Density-matrix bounds for H₃PSH⁺ as the orbital space grows

The model geometry is Cs, with these bond lengths in Å: P–S 2.05; P–H1, P–H2 1.41; P–H3 1.40; S–H4 1.35. Angles: H3–P–S 106°, H1–P–S 115°, H4–S–P 95°. Dihedrals: H1–P–S–H4 62°, H3–P–S–H4 180°. H(M) is the Coulomb Hamiltonian of 10 electrons in the 5 highest filled orbitals of restricted Hartree–Fock/cc-pVDZ and the first M − 5 of their MP2 natural virtual orbitals, with 12 inner orbitals (10 a′, 2 a″) kept full. This finite model is defined by its integrals in double precision, and its lower bounds say nothing about the continuum.

Orbitals (Cs labels; main atomic weights; outer means beyond the valence shells):
1 (a′): mixed; P 3p 42%, H1/H2/H4 1s 23%, S 3p 17%
2 (a″): σ(P–H1, P–H2); P 3p 50%, H1/H2 1s 44%
3 (a′): σ(P–S, P–H, S–H); S 3p 32%, P 3p 30%, H3 1s 20%
4 (a′): σ(P–S, S–H4); S 3p 61%, S 3s 14%
5 (a″): S 3p
6 (a′): σ*(P–S, S–H4); S 3p 43%, P 3p 19%, non-valence 14%
7 (a″), 8 (a′), 9 (a′): partly outer
10 (a″): outer S d
11 (a′): partly outer

E(M) is its lowest singlet eigenvalue, in millihartree (mEh) from the Hartree–Fock determinant Φ, at −740.3337 hartree. How tight are the lower bounds at M = 6, 7, 8, 9, 10 and 11, and does a bound for one space hold in the next?

Energy bounds are rounded outwards (lower ones down, upper ones up), and the tabulated MP2, CCSD and CCSD(T) energies towards E. The gaps and percentages that follow come from the printed numbers, and are rounded up where marked ≤.

⟨H⟩ is linear in the one- and two-electron density matrices (the moments), so its minimum under conditions that every state obeys is a lower bound, here certified in interval arithmetic. The minimizing moments are called the optimum. With annihilators a, occupations n = a†a and their total N, ⟨B†B⟩ ≥ 0 for any linear combination B of monomials aa (D), a†a† (Q) or a†a (G). For aaa (T1) or a†aa (T2), the three-electron terms cancel in ⟨B†B + BB†⟩ ≥ 0. The moments are spin-invariant, and obey the sum rules ⟨X(N − 10)⟩ = ⟨XS_z⟩ = 0 for X = 1 or a†a.

The MP2 occupations of orbitals 6 to 11 are 0.022, 0.019, 0.017, 0.015, 0.011, 0.0083. Full CI gives the trial states Ψ, which are numerically exact.
M | determinants | totally symmetric singlet functions | distinct moments | E ≤
6 | C(6,5)² = 36 | 13 | 204 | −10.0506
7 | C(7,5)² = 441 | 104 | 353 | −23.6094
8 | C(8,5)² = 3,136 | 606 | 583 | −41.8770
9 | C(9,5)² = 15,876 | 2,688 | 918 | −56.439
10 | C(10,5)² = 63,504 | 9,772 | 1,358 | −74.47
11 | C(11,5)² = 213,444 | 30,632 | 1,969 | −82.65

Lower bounds, each with its gap over the correlation energy −E(M) and its seconds (– was not run):
M | DQ | DQG | DQG+T1 | DQG+T1+T2
6 | −10.0507 (≤ 0.0010%, 0.03) | −10.0507 (≤ 0.0010%, 0.05) | −10.0507 (≤ 0.0010%, 0.09) | −10.0507 (≤ 0.0010%, 0.4)
7 | −65.3 (177%, 0.05) | −24.865 (5.3%, 0.1) | −24.320 (3.0%, 0.2) | −23.6237 (0.061%, 1.5)
8 | −158.8 (279%, 0.1) | −49.23 (18%, 0.2) | −43.645 (4.2%, 0.6) | −41.9739 (0.23%, 4.4)
9 | −311 (451%, 0.4) | −71.66 (27%, 0.6) | −61.09 (8.2%, 1.4) | −56.695 (0.45%, 13)
10 | −464 (523%, 0.9) | −91.89 (23%, 1.4) | −82.06 (10%, 3.5) | –
11 | −645 (680%, 2.1) | −106.2 (28%, 3.1) | −93.03 (13%, 8.2) | –
At M = 6 there are only two holes, for which Q is exact.

At M = 7 (moments are uncertified), the DQG optimum violates T1, for example on orbitals 3 [σ(P–S, P–H, S–H)], 4 [σ(P–S, S–H4)], 6 [σ*(P–S, S–H4)] and 7 [partly outer]. Take B₁ = a₇↓a₆↑a₃↑ and B₂ = a₇↓a₆↑a₄↑ (braces are anticommutators).
rounded mean of | Ψ | DQG
{B₁†, B₁} = n₃↑n₆↑n₇↓ + (1−n₃↑)(1−n₆↑)(1−n₇↓) = 1 − n₃↑ − n₆↑ − n₇↓ + n₃↑n₆↑ + n₃↑n₇↓ + n₆↑n₇↓ | 0.00180 | 0.00247
{B₂†, B₂} = n₄↑n₆↑n₇↓ + (1−n₄↑)(1−n₆↑)(1−n₇↓) | 0.00089 | 0.00057
{B₁†, B₂} = [n₆↑n₇↓ − (1−n₆↑)(1−n₇↓)]a†₃↑a₄↑ = −(1 − n₆↑ − n₇↓)a†₃↑a₄↑ | −0.00089 | −0.00143
In the last column the cross term's size exceeds the Cauchy–Schwarz limit √(0.00247×0.00057) = 0.00119. For B = B₁ + 2B₂, ⟨B†B + BB†⟩ = 0.00247 + 4×0.00057 − 4×0.00143 = −0.00097, against 0.00180 in Ψ. Alone, this 2×2 block gives E ≥ −24.853, closing 1.0% of the gap.

At M = 7, the DQG optimum violates T2, for example on orbitals 4 [σ(P–S, S–H4)], 5 [S 3p], 6 [σ*(P–S, S–H4)] and 7 [partly outer]. Take B₁ = a†₄↓a₇↑a₄↑ and B₂ = a†₅↓a₆↑a₄↑.
rounded mean of | Ψ | DQG
{B₁†, B₁} = n₄↑(1−n₄↓)n₇↑ + (1−n₄↑)n₄↓(1−n₇↑) = n₄↓ − n₄↑n₄↓ + n₄↑n₇↑ − n₄↓n₇↑ | 0.0035 | 0.0026
{B₂†, B₂} = n₄↑(1−n₅↓)n₆↑ + (1−n₄↑)n₅↓(1−n₆↑) | 0.0020 | 0.0004
{B₁†, B₂} = −[n₄↑ + (1−n₄↑)]a†₅↓a†₇↑a₆↑a₄↓ = −a†₅↓a†₇↑a₆↑a₄↓ | 0.0021 | 0.0023
In the last column the cross term's size exceeds the Cauchy–Schwarz limit √(0.0026×0.0004) = 0.0010. For B = B₁ − B₂, ⟨B†B + BB†⟩ = 0.0026 + 0.0004 − 2×0.0023 = −0.0016, against 0.0013 in Ψ. Alone, this 2×2 block gives E ≥ −24.708, closing 13% of the gap.

At M = 8, the DQG optimum violates T1, for example on orbitals 5 [S 3p] and 7, 8 [partly outer]. For B = a₈↑a₇↑a₅↑, {B†, B} = n₅↑n₇↑n₈↑ + (1−n₅↑)(1−n₇↑)(1−n₈↑) = 1 − n₅↑ − n₇↑ − n₈↑ + n₅↑n₇↑ + n₅↑n₈↑ + n₇↑n₈↑ has the mean 0.0004 in Ψ, but −0.0016 in that optimum. Alone, this inequality gives E ≥ −49.12, closing 1.5% of the gap.

At M = 8, the DQG optimum violates T2, for example on orbitals 4 [σ(P–S, S–H4)], 5 [S 3p] and 6 [σ*(P–S, S–H4)]. Take B₁ = a†₄↓a₆↑a₅↓ and B₂ = a†₅↑a₆↑a₄↑.
rounded mean of | Ψ | DQG
{B₁†, B₁} = (1−n₄↓)n₅↓n₆↑ + n₄↓(1−n₅↓)(1−n₆↑) = n₄↓ − n₄↓n₅↓ − n₄↓n₆↑ + n₅↓n₆↑ | 0.0134 | 0.0122
{B₂†, B₂} = n₄↑(1−n₅↑)n₆↑ + (1−n₄↑)n₅↑(1−n₆↑) | 0.0054 | 0.0001
{B₁†, B₂} = [n₆↑ + (1−n₆↑)]a†₅↑a†₅↓a₄↓a₄↑ = a†₅↑a†₅↓a₄↓a₄↑ | 0.0046 | 0.0047
In the last column the cross term's size exceeds the Cauchy–Schwarz limit √(0.0122×0.0001) = 0.0011. For B = B₁ − 2B₂, ⟨B†B + BB†⟩ = 0.0122 + 4×0.0001 − 4×0.0047 = −0.0062, against 0.0166 in Ψ. Alone, this 2×2 block gives E ≥ −49.17, closing 0.8% of the gap.

The best bounds enclose the fall in E at each step. The last two columns name the first trial state that lies below the smaller space's lower bound.
step | at least | at most | undercuts DQG | undercuts DQ
6 → 7 | −10.0507 − (−23.6094) = 13.5587 | −10.0506 − (−23.6237) = 13.5731 | M = 7 | M = 7
7 → 8 | −23.6237 − (−41.8770) = 18.2533 | −23.6094 − (−41.9739) = 18.3645 | M = 8 | M = 10
8 → 9 | −41.9739 − (−56.439) = 14.4651 | −41.8770 − (−56.695) = 14.818 | M = 9 | none here
9 → 10 | −56.695 − (−74.47) = 17.775 | −56.439 − (−82.06) = 25.621 | M = 10 | none here
10 → 11 | −82.06 − (−82.65) = 0.59 | −74.47 − (−93.03) = 18.56 | none here | none here
So a bound does not carry over: the best one for M = 6, 7, 8, 9 or 10 is provably false in the next space.

Floating-point approximations, and the side of E(M) on which the bounds put them:
M | MP2 | CCSD | CCSD(T)
6 | −6.6 above | −10.0506 undecided | −10.0506 undecided
7 | −17.4 above | −23.506 above | −23.574 above
8 | −31.2 above | −41.691 above | −41.812 above
9 | −44.5 above | −56.06 above | −56.322 above
10 | −62.0 above | −73.95 above | −74.29 above
11 | −68.7 above | −81.98 above | −82.43 above
With all 39 virtual orbitals, MP2 gives −168.0.